A Delsarte–Yudin test of an eigenspace embedding of the block graph of a Steiner system S(2, 3, 13) with all antipodes as a ground state of 1/r⁶ on S¹¹

N = 52 classical particles lie on the unit sphere in ℝ¹², and r is the chord between two. The energy E sums 1/r⁶ over all 1326 pairs, and E₀ is its minimum. The candidate is the vertices of the block graph of a Steiner system S(2, 3, 13), which is distance-regular with intersection array {15, 6; 1, 9}, projected on the eigenspace 2 of its adjacency matrix and normalized, together with their negatives.

Bounds are rounded outwards (lower ones down, upper ones up). Unlike other decimals, differences from a bound (also as percentages) use its printed value.

A vertex has 15, 10 others at graph distances 1, 2. The eigenvalue equation for the inner products t_i at distance i reads 15t₁ = 2, 1 + 8t₁ + 6t₂ = 2t₁, so they are 2/15, −3/10. Their squares sum to 13/6 over all vertices, which confirms the dimension 26/(13/6) = 12. The negatives repeat each count with the opposite sign.

With t = x·y = 1 − r²/2, a pair has f(t) = 1/(2 − 2t)³. The zonal polynomials of S¹¹ are P₁ = t, P₂ = (12t² − 1)/11, P₃ = (14t³ − 3t)/11, P₄ = (224t⁴ − 84t² + 3)/143, … Decimals are calculated from unrounded values, and then rounded.
t | partners n | f | P₂ | P₃ | P₄
−1 | 1 | 1/64 | 1 | −1 | 1
−3/10 | 10 | 125/2197 | 2/275 | 261/5500 | −12/625
−2/15 | 15 | 3375/39304 | −59/825 | 1238/37125 | 6143/556875
2/15 | 15 | 3375/17576 | −59/825 | −1238/37125 | 6143/556875
3/10 | 10 | 125/343 | 2/275 | −261/5500 | −12/625
So E/N = ½ Σ n f = 4.1986. The candidate's structure factors S_k = 1 + Σ n P_k are S₁ = 0, S₂ = 0, S₃ = 0, S₄ = 14456/7425, so it's a 3-design. Any configuration's S_k are sums of squares, and for h = Σ c_k P_k,
2E/N = 52c₀ − h(1) + Σ n (f − h) + Σ_(k≥1) c_k S_k.
A bound needs h ≤ f and c₁, c₂, … ≥ 0.

In an ideal 3-design, the 51 partners would have Σt = −1, Σt² = 10/3, Σt³ = −1. Gauss quadrature puts them at the roots of 117t² + 33t − 7, that is at −0.4234, 0.1413, with weights 14.53, 36.47. Let h touch f nearby. The divided differences of f at −3/7, −3/7, 1/7, 1/7 are
order 0: 343/8000, 343/8000, 343/1728, 343/1728
order 1: 7203/80000, 117649/432000, 2401/3456
order 2: 0.31902, 319333/432000
order 3: 117649/160000
Newton's products expand as
t + 3/7 = 3/7 + P₁
(t + 3/7)² = 157/588 + (6/7) P₁ + (11/12) P₂
(t + 3/7)²(t − 1/7) = 137/4116 + (27/98) P₁ + (55/84) P₂ + (11/14) P₃
So h = 0.19112 + 0.56607 P₁ + 0.77389 P₂ + (184877/320000) P₃. The slack f − h = (2401/4320000)(t + 3/7)²(t − 1/7)²(2033 − 3206t + 1323t²)/(1 − t)³ is nonnegative on [−1, 1). Hence E₀/N ≥ (52c₀ − h(1))/2 ≈ (52 × 0.19112 − 28469/13500)/2, and
3.914 ≤ E₀/N ≤ 4.199.

These bounds differ by 0.285, which is 9.2% of the 3.09 saved over random positions. Of the slack, 34.2% comes from t = −1, 4.5% from t = −3/10, 16.7% from t = −2/15, 0.1% from t = 2/15 and 44.5% from t = 3/10. The candidate is not a ground state: numerical descent reaches a verified E/N ≤ 3.948, which is below the candidate's E/N by 0.251, or 88% of the gap. So 3.914 ≤ E₀/N ≤ 3.948.

Lower degrees give 3.0 (degree 1, contacts at −0.02) and 3.47 (degree 2, contacts at −1, 0.047).